A wire network of seven cells at flux 1/6 per square

1 2 ·
1 3 4
5 6 7

Equal digits mark the unit squares of one cell, and thin wires follow the cells' outlines. With f = 1/6 flux quanta per square, bound the lowest eigenvalue λ of (−i d/ds − a)², where a is the vector potential along a wire and junctions are Kirchhoff. In a superconductor, λ sets the Little–Parks shift of Tc.

Bounds are rounded outwards (lower ones down, upper ones up). Percentages come from the printed bounds.

From the picture's lower left corner, the junctions are at A(1, 3), B(1, 2), C(2, 2), D(0, 1), E(1, 1), F(2, 1), G(3, 1), H(1, 0), I(2, 0). A ring of length P whose flux is δ from an integer costs at least (2πδ/P)². Share out each wire's kinetic energy among rings:

cells enclosed | wires | P | flux | level | share | share×level ≥
2 | AB AC BC | 4 | 1/6 | π²/144 | 2/5 | 0.027
4 | CF CG FG | 4 | 1/6 | π²/144 | 3/10 | 0.020
7 | FG FI GI | 4 | 1/6 | π²/144 | 1/10 | 0.006
1, 2 | AC AD BC BE DE | 8 | 1/2 | π²/64 | 2/5 | 0.061
1, 3 | AB AD BC CF DE EF | 8 | 1/2 | π²/64 | 1/10 | 0.015
1, 5 | AB AD BE DH EH | 8 | 1/2 | π²/64 | 3/10 | 0.046
4, 7 | CF CG FI GI | 6 | 1/3 | π²/81 | 2/5 | 0.048
5, 6 | DE DH EF FI HI | 6 | 1/3 | π²/81 | 3/10 | 0.036
6, 7 | EF EH FG GI HI | 6 | 1/3 | π²/81 | 1/5 | 0.024
2, 3, 4 | AB AC BE CG EF FG | 8 | 1/2 | π²/64 | 1/10 | 0.015
2, 3, 6 | AB AC BE CF EH FI HI | 8 | 1/2 | π²/64 | 1/10 | 0.015
3, 4, 6 | BC BE CG EH FG FI HI | 8 | 1/2 | π²/64 | 1/10 | 0.015
4, 6, 7 | CF CG EF EH GI HI | 8 | 1/2 | π²/64 | 1/10 | 0.015
5, 6, 7 | DE DH EF FG GI HI | 8 | 1/2 | π²/64 | 1/5 | 0.030

No wire's shares may exceed 1 in all, and each wire collects share×level from every ring through it. The phase θ is for later.

wire | cells beside it | ℓ | θ = 2πf∫x dy | share used | cost per probability
AB | 1, 2 | 1 | −π/3 | 1 | 0.027 + 0.015 + 0.046 + 0.015 + 0.015 = 0.118
AC | 2 | 2 | −2π/3 | 1 | 0.027 + 0.061 + 0.015 + 0.015 = 0.118
AD | 1 | 3 | 0 | 4/5 | 0.061 + 0.015 + 0.046 = 0.122
BC | 2, 3 | 1 | 0 | 1 | 0.027 + 0.061 + 0.015 + 0.015 = 0.118
BE | 1, 3 | 1 | −π/3 | 1 | 0.061 + 0.046 + 0.015 + 0.015 + 0.015 = 0.152
CF | 3, 4 | 1 | −2π/3 | 1 | 0.020 + 0.015 + 0.048 + 0.015 + 0.015 = 0.113
CG | 4 | 2 | −π | 1 | 0.020 + 0.048 + 0.015 + 0.015 + 0.015 = 0.113
DE | 1, 5 | 1 | 0 | 1 | 0.061 + 0.015 + 0.036 + 0.030 = 0.142
DH | 5 | 2 | 0 | 4/5 | 0.046 + 0.036 + 0.030 = 0.112
EF | 3, 6 | 1 | 0 | 1 | 0.015 + 0.036 + 0.024 + 0.015 + 0.015 + 0.030 = 0.135
EH | 5, 6 | 1 | −π/3 | 4/5 | 0.046 + 0.024 + 0.015 + 0.015 + 0.015 = 0.115
FG | 4, 7 | 1 | 0 | 1 | 0.020 + 0.006 + 0.024 + 0.015 + 0.015 + 0.030 = 0.110
FI | 6, 7 | 1 | −2π/3 | 1 | 0.006 + 0.048 + 0.036 + 0.015 + 0.015 = 0.120
GI | 7 | 2 | −π | 1 | 0.006 + 0.048 + 0.024 + 0.015 + 0.030 = 0.123
HI | 6 | 1 | 0 | 1 | 0.036 + 0.024 + 0.015 + 0.015 + 0.015 + 0.030 = 0.135

The cheapest wire bounds the whole, so λ ≥ 0.110, set by FG. From above, London's trial state has constant modulus. If its phase winds (1, 0, 0, 0, 0, 0, 0) times around the cells, its loop currents 2πj obey Kirchhoff's equations, with lengths as resistances and winding − flux as the source:

6j₁ − j₂ − j₃ − j₅ = 1 − 1/3
−j₁ + 4j₂ − j₃ = −1/6
−j₁ − j₂ + 4j₃ − j₄ − j₆ = −1/6
−j₃ + 4j₄ − j₇ = −1/6
−j₁ + 4j₅ − j₆ = −1/6
−j₃ − j₅ + 4j₆ − j₇ = −1/6
−j₄ − j₆ + 4j₇ = −1/6

Thus j ≈ (0.0852, −0.0387, −0.0734, −0.0813, −0.0434, −0.0921, −0.0850), and Σj×(right side) ≈ 0.1258. Times 4π², over the total length 21, this gives λ ≤ 0.2365. The windings (0, 0, 0, 0, 0, 0, 0) give the next-lowest value, 0.2979.

Solving on each wire gives an exact count. The levels below k² number Σ⌊kℓ/π⌋ plus the negative pivots of the Hermitian matrix with diagonal Σ cot kℓ and off-diagonals −Σexp(iθ)/sin kℓ.

Here every kℓ is below π, so only the pivots count.

k | pivots, A to I | count
0.4526 | 3.06, 4.46, 3.29, 2.36, 4.88, 5.46, 1.63, 2.42, 0.0023 | 0
0.4527 | 3.06, 4.46, 3.29, 2.36, 4.88, 5.46, 1.63, 2.42, −0.0012 | 1

The count gives 0.204846 ≤ λ ≤ 0.204938. The rings reach 54% of that upper bound, and London's exceeds it by 15%.

The three methods at this and other fields:

flux f | rings' bound, best shares | λ | London's bound | windings
1/16 | 0.0270 | 0.0412 to 0.0413 | 0.0419 | (0, 0, 0, 0, 0, 0, 0)
1/8 | 0.0898 | 0.152 to 0.153 | 0.168 | (0, 0, 0, 0, 0, 0, 0)
1/6 | 0.117 | 0.204846 to 0.204938 | 0.237 | (1, 0, 0, 0, 0, 0, 0)
3/16 | 0.108 | 0.224 to 0.225 | 0.261 | (1, 0, 0, 0, 0, 0, 0)
1/4 | 0.156 | 0.267 to 0.268 | 0.388 | (1, 0, 0, 0, 0, 0, 0)
3/8 | 0.137 | 0.283 to 0.284 | 0.481 | (1, 0, 0, 1, 0, 1, 0)
1/2 | 0.154 | 0.295 to 0.296 | 0.487 | (1, 0, 1, 0, 1, 0, 1)